Closed-form bounds for 2,7-naphthoquinodimethane in the Hubbard model

The molecule is C₁₂H₁₀, with the SMILES [CH2]c1ccc2ccc([CH2])cc2c1. Its 12 carbons, numbered in that order, have one π orbital each, and the 13 bonds are 1–2–…–9, 10–11–12, 2–12, 5–11 and 8–10. The Hamiltonian is H = −t Σ hᵢⱼ + U Σ nᵢ↑nᵢ↓, where hᵢⱼ = Σσ (c†ᵢσ cⱼσ + h.c.) hops along a bond. Here t = 1 and U = 12, so energies are in units of t.

We bracket E₀, the lowest energy of this finite lattice model with 12 π electrons, from the bond graph and its spectrum. Working figures are rounded, while bounds come from interval arithmetic.

Bounds are rounded outwards (lower ones down, upper ones up), and working figures to the nearest. Gaps and percentages come from the printed bounds, and a percentage after “at least” is rounded down.

The graph is bipartite, with the seven atoms 1, 3, 5, 7, 9, 10 and 12 on one sublattice and five on the other, so by Lieb's theorem the ground state has spin 1. Its adjacency matrix A has two zero eigenvalues, and the others are ±x, where y = x² solves y⁵ − 13y⁴ + 60y³ − 122y² + 108y − 32 = 0. So x = 2.35829, 1.84776, 1.41421, 1.19935 and 0.76537. Dropping the repulsion gives E₀ ≥ −2Σx ≥ −15.170.

At half filling the repulsion equals 6Σ(nᵢ − 1)². Give each atom all of its repulsion and half of each hop. Its d neighbours act as one orbital with hopping √d/2, so that star's lowest energy is 3 − √(9 + d). With two of degree 1, six of degree 2 and four of degree 3, E₀ ≥ −2×0.1623 − 6×0.3167 − 4×0.4642 = −4.0816.

Langer and Mattis's bound splits H − 36 by spin, into two copies of Tσ + 3Σsᵢ(nᵢσ − ½), where Tσ is one spin's hopping and sᵢ = 2nᵢ,−σ − 1 = ±1 is conserved. With s the diagonal matrix of those signs, each is at least −½tr√(A² + 9 − 3(As + sA)). Changing sign on one sublattice reverses only the last term, so by concavity it can be dropped:
E₀ ≥ 36 − tr√(A² + 9) ≈ 36 − 2(3.8160 + 3.5234 + 3.3166 + 3.2309 + 3.0961) − 2×3 = −3.9660, and the certified bound is E₀ ≥ −3.966.

For upper bounds, let the two spins fill the negative levels of −A with opposite staggered potentials ±Δ. At Δ = 5.8, with ω = √(x² + Δ²), each eigenvalue ±x contributes −x²/ω to the hopping energy and Δ/ω to the total staggered moment.

x | eigenvalues | ω | x²/ω | Δ/ω
2.35829 | 2 | 6.2611 | 0.8883 | 0.9264
1.84776 | 2 | 6.0872 | 0.5609 | 0.9528
1.41421 | 2 | 5.9699 | 0.3350 | 0.9715
1.19935 | 2 | 5.9227 | 0.2429 | 0.9793
0.76537 | 2 | 5.8503 | 0.1001 | 0.9914
0.00000 | 2 | 5.8000 | 0.0000 | 1.0000

The hopping energy is −4.2544, and the moment per atom is m = 0.97023. Each atom's double occupancy is (1 − mᵢ²)/4, and uneven moments only lower the total, so this spin-density wave's repulsion is at most 36(1 − m²) ≈ 2.1115, and E₀ ≤ −2.142. A self-consistent unrestricted determinant reaches −2.146, with |n↑ − n↓| = 0.99 (1, 9), 0.97 (3, 4, 6, 7, 10, 12) and 0.96 (2, 5, 8, 11) on the atoms in brackets.

A product of singlets puts the six-electron ground state on the hexagon {2, 3, 4, 5, 11, 12} (at most −1.3998) and the two-electron one on 6–7 and 8–10 (6 − √40 = −0.3246 each), and leaves one electron on each of atoms 1 and 9. The other five bonds average to zero, so E₀ ≤ −2.048.

With the unrestricted determinant, −3.966 ≤ E₀ ≤ −2.146, a gap of 85% of that state's binding energy from separate atoms. A Lanczos vector over 627,264 determinants reaches −2.782, so at least 34% of that gap is on the upper side. Redoing the closed-form constructions at other U gives:

U | E₀ ≥ | ≤ spin-density wave | ≤ product of singlets | gap to the best of these
0.5 | −13.980 | −13.719 | −10.806 | 1.9%
1 | −12.906 | −12.290 | −9.724 | 5.0%
2 | −11.078 | −9.600 | −7.881 | 15%
4 | −8.431 | −5.933 | −5.325 | 42%
8 | −5.477 | −3.171 | −2.992 | 73%
16 | −3.082 | −1.614 | −1.552 | 91%